Borromean windows of AABC and its parts, in exponential wells

Particles move in the three-dimensional continuum at zero total momentum, with H = Σkᵢpᵢ² + gΣxᵢⱼ v(rᵢⱼ), p = −i∇ and v(r) = −exp(−r). Here k = ħ²/2m is 1 for A, 1/2 for B and 1/10 for C, and x is 1.1 for AA, 1 for AB, 0.62 for AC and 0.4 for BC. Like particles are bosons. For AAB, AAC, ABC and AABC, numbered as written, bound the critical g above which H has negative spectrum. Which can be bound while none of their parts is?

Bounds are rounded outwards (lower ones down, upper ones up), which can only narrow a proved window. The table's ratios come from the printed bounds, and are also rounded outwards.

Counting nodes at zero energy shows that p² + gv first binds at g₀ ∈ [1.4457, 1.4458]. So a pair binds at g₀(kᵢ + kⱼ)/x, which is in [2.628, 2.629] for AA, [2.168, 2.169] for AB, [2.564, 2.566] for AC and [2.168, 2.169] for BC.
If the kinetic energy T is at least Σaᵢⱼpᵢⱼ², with each pᵢⱼ conjugate to rᵢⱼ, then H ≥ 0 for g ≤ g₀ min(a/x). The naive shares (kᵢ + kⱼ)/(number of bodies − 1) drop each pair's overall motion, and Hall and Post's (kᵢ + kⱼ)(mᵢ + mⱼ)/Σm do not. Better still, take a simplex with squared edges Dᵢⱼ, put (Dⱼₗ − Dᵢₗ)/2Dᵢⱼ of each spectator's pₗ into pᵢⱼ, match T whenever pᵢ = −pⱼ and the rest vanish, and tune D until a is nearly proportional to x. Shares and their equations are exact rationals, used unrounded, and decimals of a/x are rounded down. In the other direction, a trial state has negative energy above g = ⟨T⟩/⟨−Σxv⟩.

AAB. For AA and AB, the naive a/x = (10/11, 3/4) gives 1.084, and Hall and Post's (10/11, 9/8) gives 1.314. Edges D₁₂ = 30 and D₁₃ = 24 give p₁₂ = (p₁ − p₂)/2 and p₁₃ = (p₁ − p₃)/2 − (1/8)p₂. Matching needs
a₁₂ + (25/32) a₁₃ = 2
(1/4) a₁₂ + (73/64) a₁₃ = 3/2
so T = (142/121) p₁₂² + (128/121) (p₁₃² + p₂₃²). Now a/x ≥ (1.066, 1.057), and nothing binds up to 1.528. A Gaussian with ⟨r²⟩ ≈ (17.4, 14.1) has ⟨T⟩ ≤ 0.4884 and ⟨Σxv⟩ ≤ −0.2104, so its energy is negative from g = 2.322.

AAC. For AA and AC, the naive a/x = (10/11, 0.8870) gives 1.282, and Hall and Post's (10/33, 1.626) gives only 0.438. Edges D₁₂ = 17 and D₁₃ = 12 give p₁₂ = (p₁ − p₂)/2 and p₁₃ = (p₁ − p₃)/2 − (5/24)p₂. Matching needs
a₁₂ + 1.0035 a₁₃ ≈ 2
(1/4) a₁₂ + 1.0851 a₁₃ ≈ 1.1
so T ≈ 1.278 p₁₂² + 0.7193 (p₁₃² + p₂₃²). Now a/x ≥ (1.162, 1.160), and nothing binds up to 1.677. A Gaussian with ⟨r²⟩ ≈ (18.4, 13.3) has ⟨T⟩ ≤ 0.4000 and ⟨Σxv⟩ ≤ −0.1571, so its energy is negative from g = 2.547.

ABC. For AB, AC and BC, the naive a/x = (3/4, 0.8870, 3/4) gives 1.084, and Hall and Post's (9/26, 1.501, 18/13) gives only 0.500. Edges D₁₂ = 31, D₁₃ = 27 and D₂₃ = 19 give p₁₂ = (p₁ − p₂)/2 − (4/31)p₃, p₁₃ = (p₁ − p₃)/2 − (2/9)p₂ and p₂₃ = (p₂ − p₃)/2 − (2/19)p₁. Matching needs
a₁₂ + 0.5216 a₁₃ + 0.3663 a₂₃ ≈ 1.5
0.3957 a₁₂ + a₁₃ + 0.1558 a₂₃ ≈ 1.1
0.1376 a₁₂ + 0.0772 a₁₃ + a₂₃ ≈ 0.6
so T ≈ 1.020 p₁₂² + 0.6326 p₁₃² + 0.4109 p₂₃². Now a/x ≥ (1.019, 1.020, 1.027), and nothing binds up to 1.473. A Gaussian with ⟨r²⟩ ≈ (17.5, 15.4, 11.5) has ⟨T⟩ ≤ 0.3039 and ⟨Σxv⟩ ≤ −0.1355, so its energy is negative from g = 2.243.

AABC. For AA, AB, AC and BC, the naive a/x = (20/33, 1/2, 0.5913, 1/2) gives 0.722, and Hall and Post's (0.2597, 9/28, 1.394, 9/7) gives only 0.375. Edges D₁₂ = 96, D₁₃ = 77, D₁₄ = 66 and D₃₄ = 46 give p₁₂ = (p₁ − p₂)/2, p₁₃ = (p₁ − p₃)/2 − (19/154)p₂ − (10/77)p₄, p₁₄ = (p₁ − p₄)/2 − (5/22)p₂ − (31/132)p₃ and p₃₄ = (p₃ − p₄)/2 − (11/92)(p₁ + p₂). Matching needs
a₁₂ + 0.7772 a₁₃ + 1.0579 a₁₄ ≈ 2
(1/4) a₁₂ + 1.1418 a₁₃ + 0.5401 a₁₄ + 0.3839 a₃₄ ≈ 1.5
(1/4) a₁₂ + 0.3968 a₁₃ + 1.0744 a₁₄ + 0.1447 a₃₄ ≈ 1.1
0.2740 a₁₃ + 0.1406 a₁₄ + a₃₄ ≈ 0.6
so T ≈ 0.8734 p₁₂² + 0.7853 (p₁₃² + p₂₃²) + 0.4880 (p₁₄² + p₂₄²) + 0.3162 p₃₄². Now a/x ≥ (0.7940, 0.7853, 0.7870, 0.7905), and nothing binds up to 1.135. A Gaussian with ⟨r²⟩ ≈ (19.6, 16.1, 13.9, 10.2) has ⟨T⟩ ≤ 0.5480 and ⟨Σxv⟩ ≤ −0.3166, so its energy is negative from g = 1.731.

Sums of correlated Gaussians (their number and time in brackets) give upper bounds. The last column is the critical g relative to the g at which one of the cluster's pairs first binds, so it is at most 1.
cluster | critical g ≥ | ≤, small basis | ≤, large basis | ratio
AAB | 1.528 | 1.850 (8, 0.2 s) | 1.836 (32, 1.4 s) | [0.704, 0.847]
AAC | 1.677 | 2.035 (8, 0.2 s) | 2.021 (32, 1.5 s) | [0.653, 0.789]
ABC | 1.473 | 1.804 (8, 0.1 s) | 1.775 (32, 0.7 s) | [0.679, 0.819]
AABC | 1.135 | 1.472 (10, 0.3 s) | 1.458 (48, 5.4 s) | [0.523, 0.673]
AAB is bound with no bound part for 1.836 < g ≤ 2.168. AAC is bound with no bound part for 2.021 < g ≤ 2.564. ABC is bound with no bound part for 1.775 < g ≤ 2.168. AABC is bound with no bound part for 1.458 < g ≤ 1.473.